An electron in a layer with an electric field: hypervirial bounds

In effective atomic units, H = −½ d²/dz² + ½z acts in the 1D continuum region 0 < z < 4, with ψ = 0 on both walls. The electric force is 0.5, towards the left wall. Use moments of the density to locate E, the lowest level, and its force on the wall at z = R = 4, meaning −∂E/∂R at fixed potential.

Bounds, including intermediate ones, are rounded outwards (lower ones down, upper ones up), and the e at which the search starts is rounded down. Gaps come from the printed numbers.

With z = 4x and e = 32E, u = ψ obeys −u″ + Qu = eu, where Q = 64x. Let ∫u² dx = 1 and w = u′(1)². For g(0) = 0, the commutator with g∂ + ∂g gives ⟨Dg⟩ = g(1)w, where Dg = ½g‴ + 2(e − Q)g′ − Q′g. So
  g = x: w = 2e − 192⟨x⟩
  g = x²: w = 4e⟨x⟩ − 320⟨x²⟩
  g = x³: w = 6e⟨x²⟩ + 3 − 448⟨x³⟩
  g = x⁴: w = 8e⟨x³⟩ + 12⟨x⟩ − 576⟨x⁴⟩
  g = x⁵: w = 10e⟨x⁴⟩ + 30⟨x²⟩ − 704⟨x⁵⟩
  g = x⁶: w = 12e⟨x⁵⟩ + 60⟨x³⟩ − 832⟨x⁶⟩
  g = x⁷: w = 14e⟨x⁶⟩ + 105⟨x⁴⟩ − 960⟨x⁷⟩
If Dg > 0 inside and g(1) ≤ 0, the two sides have opposite signs, so no level has that e. Dg is linear in e, so checking two energies excludes all between. The windows below are placed knowing the levels, from local-energy bounds.

Since ½z ≥ 0, and the lowest level without it is at least 0.3084, E ≥ 0.3084. The search therefore starts at e = 9.

g = 2x − 11x² + 7x³ has g(1) = −2 and
  Dg = e(4 − 44x + 42x²) + 21 − 384x + 3520x² − 3136x³.
At e = 9 that is 57 − 780x + 3898x² − 3136x³, which stays above 14 on 0 < x < 1, coming closest near x = 0.12.
At e = 17 that is 89 − 1132x + 4234x² − 3136x³, which stays above 3.3 on 0 < x < 1, coming closest near x = 0.16.
This excludes 9 ≤ e ≤ 17.

g = x − 6x² + 10x³ − 6x⁴ has g(1) = −1 and
  Dg = e(2 − 24x + 60x² − 48x³) + 30 − 264x + 1920x² − 4480x³ + 3456x⁴.
At e = 17 that is 64 − 672x + 2940x² − 5296x³ + 3456x⁴, which stays above 10 on 0 < x < 1, coming closest near x = 0.22.
At e = 27 that is 84 − 912x + 3540x² − 5776x³ + 3456x⁴, which stays above 0.45 on 0 < x < 1, coming closest near x = 0.26.
This excludes 17 ≤ e ≤ 27.

g = 3x − 4x² − 54x³ + 172x⁴ − 191x⁵ + 73x⁶ has g(1) = −1 and
  Dg = e(6 − 16x − 324x² + 1376x³ − 1910x⁴ + 876x⁵) − 162 + 1488x − 4450x² + 28572x³ − 99072x⁴ + 134464x⁵ − 60736x⁶.
At e = 27 that is 1056x − 13198x² + 65724x³ − 150642x⁴ + 158116x⁵ − 60736x⁶, which stays above 25x on 0 < x < 1, coming closest near x = 0.57.
At e = 32 that is 30 + 976x − 14818x² + 72604x³ − 160192x⁴ + 162496x⁵ − 60736x⁶, which stays above 0.38 on 0 < x < 1, coming closest near x = 0.26.
This excludes 27 ≤ e ≤ 32.

g = 5x − 263x² + 1796x³ − 4731x⁴ + 6009x⁵ − 3729x⁶ + 913x⁷ has g(1) = 0 and
  Dg = e(10 − 1052x + 10776x² − 37848x³ + 60090x⁴ − 44748x⁵ + 12782x⁶) + 5388 − 57732x + 264430x² − 1028348x³ + 2820921x⁴ − 4230336x⁵ + 3102528x⁶ − 876480x⁷.
At e = 46 that is 5848 − 106124x + 760126x² − 2769356x³ + 5585061x⁴ − 6288744x⁵ + 3690500x⁶ − 876480x⁷, which stays above 2.7 on 0 < x < 1, coming closest near x = 0.47.
At e = 53 that is 5918 − 113488x + 835558x² − 3034292x³ + 6005691x⁴ − 6601980x⁵ + 3779974x⁶ − 876480x⁷, which stays above 3.1 on 0 < x < 1, coming closest near x = 0.57.
This excludes 46 ≤ e ≤ 53.

Local-energy bounds show that the lowest level is the only one between e = 32 and 46, with the next Δ ≈ 34.8 higher. For each degree of g, linear programs extend chains of excluded windows inwards from those two values until the steps become small, each aimed part of the way to the known level and checked exactly. On what is left, any g with g(1) = 1 puts w between the extremes of Dg.
degree | new windows | e ≥ | e ≤ | gap/Δ | w ≥ | w ≤ | seconds
4 | 0 | 32 | 46 | 0.40 | 0 | 12 | 0.04
6 | 2 | 32 | 46 | 0.40 | 0.0 | 7.3 | 0.09
8 | 9 | 34.9 | 40.6 | 0.16 | 0.0 | 4.4 | 0.2
10 | 10 | 37.49 | 37.93 | 0.013 | 2.73 | 2.99 | 0.3
12 | 10 | 37.662 | 37.721 | 0.0017 | 2.864 | 2.890 | 0.4
14 | 12 | 37.6819 | 37.6914 | 2.7e-4 | 2.8751 | 2.8803 | 0.5
16 | 13 | 37.68778 | 37.68808 | 8.6e-6 | 2.87838 | 2.87854 | 0.5
The best of these give 1.1777431 ≤ E ≤ 1.1777525, and the force w/(2R³) = w/128 lies between 0.0224873 and 0.0224886.

The eigenfunction has e ≈ 37.688, ⟨x⟩ ≈ 0.3776 and ⟨x²⟩ ≈ 0.1689 (uncertified), so the first relation reads w ≈ 75.376 − 72.499 ≈ 2.88.